Torsional levels of 1,1-dibromo-2-chloroethane

Let φ be the H–C–C–Cl dihedral angle of 1,1-dibromo-2-chloroethane (SMILES ClCC(Br)Br). In cm⁻¹, on 2π-periodic functions,

H = −(d/dφ)F(d/dφ) + V, F = 0.46 − 0.015 cos φ − 0.158 cos 2φ + 0.03 cos 3φ + 0.028 cos 4φ,
V = 1397 − 607 cos φ − 315 cos 2φ + 1196 cos 3φ − cos 4φ + 16 cos 5φ.

V was fitted to MP2/def2-TZVP energies along a relaxed scan (rms error 10 cm⁻¹), and F to the inverse reduced moment of inertia; the rounded numbers define H. Let E₀ < E₁ < … be the levels whose states are even in φ. Bound the ground level E₀ and the spacings above it, and find what they prove about the shape of 1,1-dibromo-2-chloroethane. All claims are about this model, not about experiment.

Bounds, including derived ones, the tabulated min U and any figure marked "at least" or "at most", are rounded outwards (lower ones down, upper ones up). Percentages come from the printed numbers.

Between 0° and 180°, V peaks at 0° (1686.0) and 120° (3046.6). The well at 54° has V = 0.728 and V″ = 10160.3, so its harmonic quantum is √(2·0.446793·10160.3) = 95.284 and its harmonic ground level 48.370. The well at 180° has V = 476.000 and V″ = 11833.0, so its harmonic quantum is √(2·0.315000·11833.0) = 86.341 and its harmonic ground level 519.171.

For any S(φ), Barta's inequality with exp S gives E₀ ≥ min U, where U = V − (FS′)′ − FS′². A cosine series S makes U a polynomial in cos φ, whose minimum is checked by Sturm's theorem.

S = 45.9 cos φ − 19 cos 2φ gives U ≈ 468.0 + 241.9 cos φ + 398.0 cos 2φ + 201.8 cos 3φ + 252.2 cos 4φ + 189.0 cos 5φ − 71.6 cos 6φ − 13.6 cos 7φ + 10.1 cos 8φ, with the minima 22.9 at 53°, 33.5 at 115° and 438 at 180°.

S = −9.847 cos φ + 11.749 cos 2φ − 14.12 cos 3φ gives a U with the minima 45.25 at 52°, 45.38 at 66° and 46.43 at 153°.

S = 31.454 cos φ − 18.8564 cos 2φ + 0.006 cos 3φ − 4.8954 cos 4φ gives a U with the minima 47.605 at 50°, 47.606 at 58° and 47.614 at 156°.

cosines in S | best min U found | distance to the upper bound 48.214690, relative to the zero-point energy 47.5 | time
1 | 0.7 | 100% | 70 ms
2 | 22.8 | 54% | 90 ms
3 | 45.2 | 6.3% | 100 ms
4 | 47.60 | 1.3% | 200 ms
6 | 48.194 | 0.044% | 300 ms
8 | 48.2097 | 0.011% | 900 ms
12 | 48.214629 | 0.00013% | 1.3 s

Excited levels need another argument. Keep cos mφ for m ≤ M. Within the omitted waves H ≥ 0.315m², and only the first 5 of them couple back, so a finite matrix bounds every level from below. That floor passes E₆ only from m ≈ √(519.1/0.315) = 40.6. The upper ends are Ritz values, and the results after this table use M = 72. Rows that would repeat the one above are left out.

M | E₀ | E₆ | time
12 | [−337, 81] | [113, 1241] | 10 ms
24 | [−190, 49] | [264, 712] | 20 ms
36 | [47.78, 48.22] | [331, 520] | 40 ms
48 | [48.214689, 48.214691] | [457, 520] | 60 ms
60 | [48.214689, 48.214690] | [519.149398, 519.149399] | 80 ms

In this table Barta's bound with 4 cosines is passed at M = 36. The lowest harmonic level, 48.370, is too high by at least 0.15.

With E₁ in [142.3507, 142.3508], the spacing E₁ − E₀ is 94.136 to 94.137. The same truncation works in the other sector, where the bounds are subtracted before rounding. Among sin mφ, the lowest level is at most 2×10⁻⁸ above E₀. E₀ is about 1637.8 below the lowest peak, at 0°.

Which levels belong to the well at 180°? A Ritz vector's residual, over the certified distance to the neighbouring levels, bounds the error in any probability (Davis–Kahan), here by 7×10⁻⁵. The weights from 120° to 180°, with its symmetric images, are:

level | energy | weight
E₀ | [48.214689, 48.214690] | ≤ 0.001
E₁ | [142.3507, 142.3508] | ≤ 0.001
E₂ | [235.3278, 235.3279] | ≤ 0.001
E₃ | [327.1245, 327.1246] | ≤ 0.001
E₄ | [417.7160, 417.7161] | ≤ 0.001
E₅ | [507.0743, 507.0744] | ≤ 0.001
E₆ | [519.149398, 519.149399] | ≥ 0.999

So E₆ is the first of these levels to lie mostly in that range, and it is below the well's rim, 3046.6. That conformer of 1,1-dibromo-2-chloroethane is 470.93 to 470.94 cm⁻¹ above the ground level. Against the well at 54°, the minima alone would say 475.27, and the harmonic levels 470.80.

Gaps and ratios use the printed bounds unless stated. Intermediate decimals and uncertified values are each rounded from full precision, but the harmonic levels and the differences between wells use the printed ones.